Three lower bounds compared for a cosh-type well in four-dimensional hyperbolic space

(a) A particle in four-dimensional hyperbolic space of curvature −1 has H = −∇² + V with V = (1/2) cosh²r + 4 sech²r − 8 sech⁴r (ħ²/2m = 1), where r is the distance from a fixed point. E₀ is its lowest energy. Bound E₀ by a solvable potential, by a factorization and by Temple's inequality.
(b) As in (a), with V = cosh²r + 4 sech²r − 8 sech⁴r.

Bounds are rounded outwards (lower ones down, upper ones up), and energy variances are rounded up. Gaps, percentages and ratios of misses come from the rounded numbers as printed.

(a) The ground state has no node, so work among radial states. Here ∇²ψ = ψ″ + 3ψ′ coth r, with weight sinh³r. Put y = sech²r ∈ (0, 1], so that y′ = −2y tanh r, tanh²r = 1 − y and V = 1/(2y) + 4y − 8y².

The Pöschl–Teller potential V₀ = −204y/25 has levels eₙ = 9/4 − (9/10 − 2n)² for n < 9/20, and a continuum from 9/4. Since
  y(V − V₀ − 9/2) = 1/2 − 9y/2 + 304y²/25 − 8y³ = 8(y − 1/4)²(1 − y) + 4y²/25 ≥ 0
min–max gives E₀ ≥ 36/25 + 9/2 = 297/50.

For real W(r), integrating ‖ψ′ + Wψ‖² by parts gives H = A†A + U, with A = d/dr + W and U = V + div W − W², where div W = W′ + 3W coth r. As A†A ≥ 0, E₀ ≥ inf U, and a number lies under U if the difference can be written with no negative term. With W = (a + by + ky²) tanh r, U = 1/(2y) + 3a − a² + (a² − 2ab + a + b + 4)y + (2ab − 2ak − b² + 3b − k − 8)y² + (2ak + b² − 2bk + 5k)y³ + (2bk − k²)y⁴ + k²y⁵, and inf U is largest near a = 3.24, b = −3.29 and k = 3.17. For W = (3 − 5y/2 + 5y²/2) tanh r,
  div W = 9 + y/2 − 10y² + 25y³/2 and W² = 9 − 24y + 145y²/4 − 135y³/4 + 75y⁴/4 − 25y⁵/4
  U = 1/(2y) + 57y/2 − 217y²/4 + 185y³/4 − 75y⁴/4 + 25y⁵/4
  y(U − 63/10) = 1/2 − 63y/10 + 57y²/2 − 217y³/4 + 185y⁴/4 − 75y⁵/4 + 25y⁶/4 = (y − 1/5)²[(y − 2/3)²[(25/4)(y − 19/30)² + 3407/144] + 973/10800 + 82y/135] + (289/3600)(y − 53/85)² ≥ 0
so E₀ ≥ 63/10 = 6.3.

Let E₁ be the next level in this sector. The Pöschl–Teller potential V₀ = −20y has levels eₙ = 9/4 − (5/2 − 2n)² for n < 5/4, and a continuum from 9/4. Since
  y(V − V₀ − 20/3) = 1/2 − 20y/3 + 24y² − 8y³ = (y − 1/6)²(46/3 − 8y) + 6(y − 1/9)² ≥ 0
min–max gives E₁ ≥ 2 + 20/3 = 26/3. If E₁ ≥ ρ, then (H − E₀)(H − ρ) ≥ 0, so a state of mean energy η < ρ and variance σ² gives Temple's bounds η − σ²/(ρ − η) ≤ E₀ ≤ η.

For ψ = φ = sech⁴r, (H + 4)ψ = (1/(2y) + 24y − 8y²)φ. Averaging over the normalized φ², ⟨yⁿ⁺¹⟩/⟨yⁿ⟩ = (2n + 5)/(2n + 9), so ⟨1/y²⟩ = 35/3, ⟨1/y⟩ = 7/3, ⟨y⟩ = 5/9, ⟨y²⟩ = 35/99, ⟨y³⟩ = 35/143 and ⟨y⁴⟩ = 7/39. Then
  (ψ, (H + 4)ψ) = ⟨1/(2y) + 24y − 8y²⟩ = 7/6 + 40/3 − 280/99 = 2311/198
  ‖(H + 4)ψ‖² = ⟨1/(4y²) + 24 − 8y + 576y² − 384y³ + 64y⁴⟩ = 35/12 + 24 − 40/9 + 2240/11 − 13440/143 + 448/39 = 739303/5148
so η = −4 + 2311/198 = 1519/198 and σ² = 739303/5148 − (2311/198)² < 7.39. Thus E₀ ≥ 1519/198 − 7.39/(26/3 − 1519/198) > 0.24.

So 6.30 ≤ E₀ ≤ 7.68, a gap of 13% of the zero-point energy (10.3). Numerically (uncertified) E₀ ≈ 6.786. On the same scale the lower bounds 5.94, 6.30 and 0.24 miss it by 8.2%, 4.7% and 64%, and the upper by 8.7%. Here the factorization comes 0.846/0.486 ≈ 1.7 times closer than the solvable potential.

(b) Put y = sech²r ∈ (0, 1], so that y′ = −2y tanh r, tanh²r = 1 − y and V = 1/y + 4y − 8y².

The Pöschl–Teller potential V₀ = −88y/9 has levels eₙ = 9/4 − (7/6 − 2n)² for n < 7/12, and a continuum from 9/4. Since
  y(V − V₀ − 20/3) = 1 − 20y/3 + 124y²/9 − 8y³ = 8(y − 1/3)²(1 − y) + (4/9)(y − 1/2)² ≥ 0
min–max gives E₀ ≥ 8/9 + 20/3 = 68/9.

With W = (a + by + ky²) tanh r, U = 1/y + 3a − a² + (a² − 2ab + a + b + 4)y + (2ab − 2ak − b² + 3b − k − 8)y² + (2ak + b² − 2bk + 5k)y³ + (2bk − k²)y⁴ + k²y⁵, and inf U is largest near a = 3.92, b = −3.73 and k = 3.03. For W = (23/6 − 7y/2 + 3y²) tanh r,
  div W = 23/2 + y/3 − 27y²/2 + 15y³ and W² = 529/36 − 1495y/36 + 745y²/12 − 225y³/4 + 30y⁴ − 9y⁵
  U = 1/y − 115/36 + 1651y/36 − 1003y²/12 + 285y³/4 − 30y⁴ + 9y⁵
  y(U − 8) = 1 − 403y/36 + 1651y²/36 − 1003y³/12 + 285y⁴/4 − 30y⁵ + 9y⁶ = (y − 2/3)²[9(y² − y + 1/6)² + (125/4)(y − 179/750)² + 997/44000] + (2209/3168)(y − 50/141)² ≥ 0
so E₀ ≥ 8.

The Pöschl–Teller potential V₀ = −20y has levels eₙ = 9/4 − (5/2 − 2n)² for n < 5/4, and a continuum from 9/4. Since
  y(V − V₀ − 75/8) = 1 − 75y/8 + 24y² − 8y³ = (y − 1/4)²(79/8 − 8y) + (81/8)(y − 7/36)² ≥ 0
min–max gives E₁ ≥ 2 + 75/8 = 91/8.

For ψ = (1 − y/2)φ with φ = (sech r)^(9/2), (H − 9)ψ = (1/y − 65/4 + 357y/8 − 275y²/8 + 4y³)φ. Averaging over the normalized φ², ⟨yⁿ⁺¹⟩/⟨yⁿ⟩ = (n + 3)/(n + 5), so ⟨1/y²⟩ = 6, ⟨1/y⟩ = 2, ⟨y⟩ = 3/5, ⟨y²⟩ = 2/5, ⟨y³⟩ = 2/7, ⟨y⁴⟩ = 3/14, ⟨y⁵⟩ = 1/6 and ⟨y⁶⟩ = 2/15. Then
  ‖ψ‖² = ⟨1 − y + y²/4⟩ = 1 − 3/5 + 1/10 = 1/2
  (ψ, (H − 9)ψ) = ⟨1/y − 67/4 + 211y/4 − 907y²/16 + 339y³/16 − 2y⁴⟩ = 2 − 67/4 + 633/20 − 907/40 + 339/56 − 3/7 = −3/20
  ‖(H − 9)ψ‖² = ⟨1/y² − 65/(2y) + 5653/16 − 24305y/16 + 199461y²/64 − 102335y³/32 + 98473y⁴/64 − 275y⁵ + 16y⁶⟩ = 6 − 65 + 5653/16 − 14583/16 + 199461/160 − 102335/112 + 295419/896 − 275/6 + 32/15 = 8107/4480
so η = 9 + (−3/20)/(1/2) = 87/10 and σ² = (8107/4480)/(1/2) − (3/10)² < 3.53. Thus E₀ ≥ 87/10 − 3.53/(91/8 − 87/10) = 7897/1070 > 7.38.

So 8.00 ≤ E₀ ≤ 8.70, a gap of 6.1% of the zero-point energy (11.4). Numerically (uncertified) E₀ ≈ 8.383. On the same scale the lower bounds 7.55, 8.00 and 7.38 miss it by 7.3%, 3.4% and 8.8%, and the upper by 2.8%. Here the factorization comes 0.833/0.383 ≈ 2.2 times closer than the solvable potential.